Spin-3/2 Ising model on the centred rectangular lattice, with J₁, J₂, h and D

The infinite centred rectangular lattice consists of the integer points (x, y) with x + y even, with metric R² = x² + 2y². Each site has a doubled spin S = ±1 or ±3, and H = Σ J SᵢSⱼ + Σ D Sᵢ² − Σ h Sᵢ, counting each pair once, with couplings labelled by symmetry class.

class | R² | example | pairs per site
1 | 3 | (0,0) to (1,1) | 2
2 | 4 | (0,0) to (2,0) | 1

Bound the ground-state energy per site, E₀, for (J₁, J₂, h, D) = (4, −1, 46, 4), (3, 1, 40, 1), (4, 4, 7, 1), (3, 2, 1, 1), (3, 1, 19, 3), (4, 1, 51, 4) and (4, 3, 9, 4).

With spatial averages M = ⟨S⟩, Q = ⟨S²⟩ and C = ⟨SᵢSⱼ⟩, the energy per site is E = 2J₁C₁ + J₂C₂ − hM + DQ. An inequality that holds in every state of a small cluster can be averaged over all the cluster's symmetry images. That makes it a linear constraint on these moments in any configuration, periodic or not. Below, a, b, c, … are the values on a cluster's sites, in order, and brackets give the classes of their pairs. Each step adds a constraint that the last optimum violates, and minimizes E again. The steps were picked from a wider search, with the final certificate known.

For (4, −1, 46, 4), E = −46M + 4Q + 8C₁ − C₂. Term by term, E ≥ −215 at the moments (M, Q, C₁, C₂) = (3, 1, −9, 9).
On the site a (0,0), ⟨(a−2)²⟩ = 4 − 4M + Q ≥ 1, as the sum is odd, so L₁ = 3 − 4M + Q ≥ 0. It was −8 at the last optimum; now linear programming gives E ≥ −183 at (3, 9, −9, 9).
On (0,0), (1,1) [in class 1], (a+b−3)² ≥ 1 gives L₂ = 4 − 6M + Q + C₁ ≥ 0. It was −14; now E ≥ −227/3 at (2/3, 9, −9, 9).
On the sites of L₂, (a+b−1)² ≥ 1 gives L₃ = −2M + Q + C₁ ≥ 0. It was −4/3; now E ≥ −75 at (1, 9, −7, 9).
On the sites of L₂, −3a − 3b + ab ≥ −9 in all 4² states, so L₄ = 9 − 6M + C₁ ≥ 0. It was −4; now E ≥ −59 at (1, 5, −3, 9).
On (0,0), (2,0) [in class 2], (a−b+1)² ≥ 1 gives L₅ = Q − C₂ ≥ 0. It was −4; now E ≥ −55 at (1, 5, −3, 5).
The certificate is E + 55 = (5/2)L₂ + (1/2)L₃ + 5L₄ + L₅, in which no term is negative. From above, a search of periodic cells suggests S = +3 where x ≡ 0 mod 2; otherwise S = −1 (2-site cell). Per cell SᵢSⱼ sums to −12 over 4 and 10 over 2 pairs, which matches the optimum, so E₀ = −55.
Relative to the ordering energy (a uniformly random configuration’s energy minus this one’s), 20 + 55 = 75, the gap went 213%, 171%, 28%, 27%, 5.3%, 0, and dropping one constraint reopens it to 6.7% (L₂), 2.7% (L₃), 27% (L₄) or 5.3% (L₅). For general couplings the multipliers are (4J₂ + h + 4D − 12J₁)/4 on L₂, (12J₁ − h)/4 on L₃, 2J₁ − J₂ − D on L₄ and −J₂ on L₅. Varying J₂ alone, the proof holds for −7/2 ≤ J₂ ≤ 0. Below −7/2 the structure is beaten by S = −3 where x ≡ 0 mod 2; otherwise S = +3 (2-site cell), with moments (0, 9, −9, 9).

For (3, 1, 40, 1), E = −40M + Q + 6C₁ + C₂. With L₁ to L₅, E ≥ −66 at (3, 9, 9, −9).
On the sites of L₅, −3a − 3b + ab ≥ −9 in all 4² states, so L₆ = 9 − 6M + C₂ ≥ 0. It was −18; now E ≥ −56 at (1, 5, −3, −3).
On the triangle a (0,0), b (2,0), c (1,1) [ac, bc in class 1; ab in 2], (a+b+c−4)² ≥ 1 gives L₇ = 15 − 24M + 3Q + 4C₁ + 2C₂ ≥ 0. It was −12; now E ≥ −54 at (2, 5, 3, 3).
On the sites of L₇, (a+b+c−6)² ≥ 1 gives L₈ = 35 − 36M + 3Q + 4C₁ + 2C₂ ≥ 0. It was −4; now E ≥ −160/3 at (5/3, 19/3, 1, 1).
The certificate is E + 160/3 = (14/3)L₄ + (1/3)L₆ + (1/6)L₇ + (1/6)L₈. Take S = −1 where x ≡ 0 mod 3; otherwise S = +3 (3-site cell). Per cell SᵢSⱼ sums to 6 over 6 and 3 over 3 pairs, which matches the optimum, so E₀ = −160/3.
Relative to the ordering energy, 5 + 160/3 = 175/3, the gap went 22%, 4.6%, 1.1%, 0, and dropping one constraint reopens it to 30% (L₄), 2.3% (L₆), 3.4% (L₇) or 1.1% (L₈). As M = 5/3 + (1/12)L₇ − (1/12)L₈, any configuration within ε of E₀ has 5/3 − (1/2)ε ≤ M ≤ 5/3 + (1/2)ε.

For (4, 4, 7, 1), E = −7M + Q + 8C₁ + 4C₂. With L₁ to L₈, E ≥ −287/3 at (−2/3, 23/3, −9, −9).
On the sites of L₇, (a+b+c)² ≥ 1 gives L₉ = −1 + 3Q + 4C₁ + 2C₂ ≥ 0. It was −32; now E ≥ −143/3 at (2/3, 9, −5, −3).
On the sites of L₇, (a+b+c−2)² ≥ 1 gives L₁₀ = 3 − 12M + 3Q + 4C₁ + 2C₂ ≥ 0. It was −4; now E ≥ −136/3 at (1/3, 9, −7, 1).
On the sites of L₇, ab + ac + bc ≥ −9 in all 4³ states, so L₁₁ = 9 + 2C₁ + C₂ ≥ 0. It was −4; now E ≥ −34 at (1, 9, −3, −3).
The certificate is E + 34 = (1/3)L₄ + (1/6)L₆ + (1/3)L₁₀ + (19/6)L₁₁. Take S = −3 where x ≡ 0 mod 3; otherwise S = +3 (3-site cell). Per cell SᵢSⱼ sums to −18 over 6 and −9 over 3 pairs, which matches the optimum, so E₀ = −34.
Relative to the ordering energy, 5 + 34 = 39, the gap went 158%, 35%, 29%, 0, and dropping one constraint reopens it to 0.85% (L₁₀) or 29% (L₁₁). Dropping just L₄ or L₆ costs nothing. The simpler choice of S = −3 where x ≡ 0 mod 2; otherwise S = +3 (2-site cell) has moments (0, 9, −9, 9), so the certificate's nonzero terms are L₆ = 18 and L₁₀ = 12, and it lies (1/6)·18 + (1/3)·12 = 7 above the lower bound.

For (3, 2, 1, 1), E = −M + Q + 6C₁ + 2C₂. With L₁ to L₁₁, E ≥ −27 at (0, 9, −9, 9).
The certificate is E + 27 = (1/2)L₃ + (3/4)L₅ + (11/4)L₁₁ + (1/4)(9 − Q). Take S = −3 where x ≡ 0 mod 2; otherwise S = +3 (2-site cell). Per cell SᵢSⱼ sums to −36 over 4 and 18 over 2 pairs, which matches the optimum, so E₀ = −27.
Relative to the ordering energy, 5 + 27 = 32, dropping one constraint reopens the gap to 0.69% (L₃), 4.2% (L₅) or 25% (L₁₁). For general couplings the multipliers are h/2 on L₃, (4J₁ − 4J₂ − h)/4 on L₅, (4J₁ − h)/4 on L₁₁ and (4J₁ − 4J₂ + h − 4D)/4 on (9 − Q). Varying h alone, the proof holds for 0 ≤ h ≤ 4.

For (3, 1, 19, 3), E = −19M + 3Q + 6C₁ + C₂. With L₁ to L₁₁, E ≥ −43/2 at (1/2, 7, −6, 3).
On the sites of L₇, −6a − 6b − 12c + 3c² + 2ab + 4ac + 4bc ≥ −27 in all 4³ states, so L₁₂ = 27 − 24M + 3Q + 8C₁ + 2C₂ ≥ 0. It was −6; now E ≥ −19 at (1, 5, −3, 3).
On the parallelogram a (0,0), b (2,0), c (−1,1), d (1,1), add these lines, whose means follow the arrows:
  −6(b + c) − 15(a + d) → −42M
  4(a² + d²) + b² + c² → 10Q
  7ad + 4(ac + bd) → 15C₁
  2(ab + cd) → 4C₂
Over 4⁴ states the least sum is −17, so L₁₃ = 17 − 42M + 10Q + 15C₁ + 4C₂ ≥ 0. It was −8; now E ≥ −37/2 at (1/2, 7, −6, 6).
The certificate is E + 37/2 = (5/4)L₃ + (13/16)L₄ + (3/8)L₁₂ + (1/16)L₁₃. Take S = −3 at (0,0); S = −1 at (0,2); otherwise S = +3, with periods (2,2), (2,−2) (4-site cell). Per cell SᵢSⱼ sums to −48 over 8 and 24 over 4 pairs, which matches the optimum, so E₀ = −37/2.
Relative to the ordering energy, 15 + 37/2 = 67/2, the gap went 9.0%, 1.5%, 0, and dropping one constraint reopens it to 1.2% (L₃), 3.4% (L₄), 2.7% (L₁₂) or 1.5% (L₁₃). The simpler choice of S = −3 where x ≡ 0 mod 2; otherwise S = +3 (2-site cell) has moments (0, 9, −9, 9), so the certificate's nonzero term is L₁₃ = 8, and it lies (1/16)·8 = 1/2 above the lower bound.

For (4, 1, 51, 4), E = −51M + 4Q + 8C₁ + C₂. With L₁ to L₁₃, E ≥ −54 at (5/3, 5, 1, 3).
On a cluster of 3 sites, optimized weights (not listed), checked on all 4³ states, give L₁₄ = 45 − 52M + 5Q + 8C₁ + 2C₂ ≥ 0. It was −8/3; now E ≥ −53 at (2, 5, 3, 5).
The certificate is E + 53 = (7/4)L₂ + (11/4)L₄ + (1/8)L₈ + (3/8)L₁₄. Take S = +3 where x ≡ 0 mod 2; otherwise S = +1 (2-site cell). Per cell SᵢSⱼ sums to 12 over 4 and 10 over 2 pairs, which matches the optimum, so E₀ = −53.
Relative to the ordering energy, 20 + 53 = 73, the gap went 1.4%, 0, and dropping one constraint reopens it to 12% (L₄) or 1.4% (L₁₄). Dropping just L₂ or L₈ costs nothing. As C₁ = 3 − (3/2)L₂ − (1/2)L₄ − (3/4)L₈ + (3/4)L₁₄, any configuration within ε of E₀ has 3 − 6ε ≤ C₁ ≤ 3 + 2ε.

For (4, 3, 9, 4), E = −9M + 4Q + 8C₁ + 3C₂. With L₁ to L₁₄, E ≥ −43/3 at (0, 19/3, −19/3, 11/3).
On a cluster of 5 sites, optimized weights (not listed), checked on all 4⁵ states, give L₁₅ = 21 − 28M + 19Q + 32C₁ + 12C₂ ≥ 0. It was −52/3; now E ≥ −129/11 at (6/11, 79/11, −47/11, −5/11).
On a (−2,0), b (0,0), c (2,0), d (4,0), e (−1,1), f (1,1), g (3,1), add:
  −6(a + d) − 12(b + c + e + f + g) → −72M
  3(b² + c² + e² + f² + g²) → 15Q
  6(be + bf + cf + cg) + 4(ae + dg) → 32C₁
  2(ab + bc + cd + ef + fg) → 10C₂
Over 4⁷ states the least sum is −63, so L₁₆ = 63 − 72M + 15Q + 32C₁ + 10C₂ ≥ 0. It was −108/11; now E ≥ −78/7 at (3/7, 47/7, −25/7, −13/7).
The certificate is E + 78/7 = (1/56)L₁₀ + (37/84)L₁₁ + (9/56)L₁₅ + (5/84)L₁₆. Take S = −3 where x ≡ 0 mod 3; S = +3 for 1; otherwise S = +1 (3-site cell). Per cell SᵢSⱼ sums to −18 over 6 and −9 over 3 pairs, and the moments are (1/3, 19/3, −3, −3), so −78/7 ≤ E₀ ≤ −32/3. The gap, (5/84)·8 = 10/21, comes from L₁₆ = 8. The search did not close it.
Relative to the ordering energy, 20 + 32/3 = 92/3, the gap went 12%, 3.5%, 1.6%, and dropping one constraint widens it to 1.7% (L₁₀), 6.9% (L₁₁), 9.2% (L₁₅) or 3.5% (L₁₆). The simpler choice of S = −3 where x ≡ 0 mod 2; otherwise S = +3 (2-site cell) has moments (0, 9, −9, 9), so the certificate's nonzero terms are L₁₀ = 12 and L₁₅ = 12, and it lies (1/56)·12 + (9/56)·12 = 15/7 above the lower bound.

The searches whose results were kept took 0.6 s.